Error bounds on the electric field gradient at O3 in trans-p-coumaric acid

trans-p-Coumaric acid, C₉H₈O₃, has the SMILES OC(=O)/C=C/c1ccc(O)cc1, whose order numbers its heavy atoms. It is held planar, with these (y, z) in Å: O1 (−1.10, 4.52), C2 (−0.03, 3.67), O3 (1.12, 4.08), C4 (−0.46, 2.26), C5 (0.46, 1.28), C6 (0.23, −0.16), C7 (1.34, −1.03), C8 (1.18, −2.41), C9 (−0.11, −2.97), O10 (−0.34, −4.31), C11 (−1.23, −2.12), C12 (−1.06, −0.75), H on O1 (−0.72, 5.42), H on O10 (0.51, −4.78). The other hydrogens lie on the outer bisectors, with C–H = 1.09 Å. Ĥ is the Coulomb Hamiltonian of 8 of its 14 valence π electrons (78 electrons in all are frozen) in 8 orbitals: π₄² π₅² π₆² π₇² of Hartree–Fock (RHF) in 6-31G, and the lowest 4 of the 5 virtual π combinations closest to the STO-3G space. Its rounded integrals define a finite-basis problem, not the continuum one. Energies are in mEh, with totals counted from E(RHF) = −569.826 Eh. The Fock levels are π₄ −481, π₅ −413 (28% on C5), π₆ −364, π₇ −308, π₈ 125 (23% on C5), π₉ 213 (27% on C12), π₁₀ 240 (25% on C2) and π₁₁ 349 (27% on C4). Percentages are uncertified weights of orbitals on atoms and, below, of vectors in excitations i → a of the RHF determinant (only the largest are listed).

ψ is the lowest of 1764 ¹A′ states (in Cs), and A is the electric field gradient at O3, Σq(3x² − r²)/r⁵ over all other charges q, about that nucleus (in a.u.). Operators are projected on these states. Enclose ⟨A⟩ in ψ from the means E, a and standard deviations σ, Δ of Ĥ, A in trial states φ: the normalized Møller–Plesset wavefunctions through a given order. A sharp floor under the second level may be used. Bounds are rounded outwards. Widths are taken from the printed bounds; other table entries, intermediate steps and diagnostics use unrounded values.

As an exception, ratios quoted in the text come from the printed numbers. Bounds on sin θ and the margin after ± are rounded up, and the worst-case cos θ down.

The one-electron matrix of A has the rounded eigenvalues −3.3, 0.0005, 0.001 (×3), 0.004, 0.007, 0.013, and the nuclei and frozen electrons add 4.221. Filling the unrounded ones from either end with 4 pairs gives A₋ = −2.38 ≤ A ≤ A₊ = 4.28. Shell by shell, RHF gives 4.221 (nuclei and frozen electrons) − 2×1.321 (π₄) − 2×0.320 (π₅) + 2×0.0002 (π₆) − 2×0.114 (π₇) ≈ 0.71. The determinant's Δ² = 2×0.906² (π₄ → π₁₀) + 2×0.814² (π₄ → π₈) + 2×0.750² (π₄ → π₁₁) + 2×0.447² (π₅ → π₁₀) + 2×0.401² (π₅ → π₈) + 2×0.370² (π₅ → π₁₁) + … ≈ 2.34², and its σ² = 221² is 14% π₆² → π₉², 8.0% π₆ π₇ → π₉ π₁₀ and 5.4% π₆ π₇ → π₈ π₉. The second ¹A′ level (86% π₇ → π₈), rounded down, is β = 219. A verified Cholesky factorization of Ĥ − β plus a rank-one term proves that only ψ lies below it (this step needs the whole matrix, and is not timed below).

Write ψ = φ cos θ + χ sin θ, with χ ⊥ φ. Any admixture of levels above β adds to the spread of φ's energy, so (Temple, Eckart) tan θ ≤ σ/(β − E), which for order 1 is 87.56/(219 + 52.3): at worst, sin θ = 0.3072 and cos θ = 0.9516. If B ⪰ 0 has mean b in φ, Cauchy–Schwarz gives ⟨B⟩ ≥ ⟨ψ|B|φ⟩²/b ≥ (b cos θ − Δ sin θ)²/b for a positive bracket (Weinhold). Here a = 0.714 and Δ = 2.160. For B = A + 2.38 the bracket is 3.094×0.9516 − 2.160×0.3072 = 2.281, so ⟨A⟩ ≥ −2.38 + 2.281²/3.094 ≈ −0.70. For B = 4.28 − A the bracket is 3.566×0.9516 − 2.160×0.3072 = 2.730, so ⟨A⟩ ≤ 4.28 − 2.730²/3.566 ≈ 2.2. Without Δ, the bound a ± (A₊ − A₋) sin θ = 0.714 ± 2.05 is 1.4 times as wide.

The same steps for each trial state, with the milliseconds taken to find it, give:
φ | dimension | ms | E | σ | a | Δ | sin θ ≤ | lower | upper
RHF | 1 | <0.1 | 0.0 | 221 | 0.710 | 2.34 | 0.710 | −2.30 | 4.08
order 1 | 153 | 2 | −52.3 | 87.6 | 0.714 | 2.16 | 0.308 | −0.70 | 2.19
order 2 | 1195 | 3 | −60.7 | 45.3 | 0.753 | 2.10 | 0.160 | 0.04 | 1.48
order 3 | 1747 | 4 | −62.9 | 24.9 | 0.782 | 2.07 | 0.0882 | 0.40 | 1.17
order 4 | 1764 | 5 | −63.5 | 14.0 | 0.799 | 2.06 | 0.0496 | 0.59 | 1.01
order 6 | 1764 | 7 | −63.8 | 4.40 | 0.811 | 2.05 | 0.0156 | 0.74 | 0.88
order 8 | 1764 | 9 | −63.8 | 1.32 | 0.813 | 2.05 | 0.00466 | 0.794 | 0.833

The RHF value, 0.7102, is first excluded by order 6, and order 8 proves that correlation in this space raises ⟨A⟩ by 0.083 to 0.123 a.u. ⟨A⟩ is positive, as order 2 is the first to prove. The width at order 8 is 38% of 0.103, the distance from RHF's 0.710 to the uncertified true 0.813.

Diagonalization (uncertified) gives E₀ = −63.82 and ⟨A⟩ = 0.8135, and locates the slack. For some of the trial states, the table compares the bound on sin θ that an exact E₀ would allow with the true value, and then shows what the error χ is made of and how much it changes ⟨A⟩:
φ | E − E₀ | Eckart's √((E − E₀)/(β − E₀)) | true sin θ | χ | cosine of χ and (A − a)φ | linear term, sin 2θ ⟨χ, Aφ⟩ | ⟨A⟩ − a
order 1 | 12 | 0.21 | 0.14 | 72% doubles | 0.17 | 0.10 | 0.10
order 2 | 3.1 | 0.11 | 0.078 | 60% doubles | 0.19 | 0.061 | 0.060
order 3 | 0.92 | 0.058 | 0.042 | 55% doubles | 0.18 | 0.031 | 0.031
order 4 | 0.28 | 0.032 | 0.023 | 53% doubles | 0.16 | 0.015 | 0.015
order 6 | 0.025 | 0.0095 | 0.0067 | 52% doubles | 0.10 | 0.0028 | 0.0028

At order 2, the bound on sin θ is 2.1 times the truth: it allows for an error only 283 above E₀, while the root-mean-square excitation is 584. For order 2, (A − a)φ is 94% singles and χ mainly doubles, and taking the two as parallel overstates the linear term 5.3-fold.

With order 8's sin θ ≤ 0.00466, the same quantity at some other places is bounded too:
place | range | RHF | a | Δ | lower | upper
O1 | [−2.36, 1.56] | −1.469 | −1.461 | 1.05 | −1.471 | −1.450
O10 | [−2.34, −0.48] | −1.756 | −1.763 | 0.538 | −1.769 | −1.758

This proves the order O10 < O1 < O3.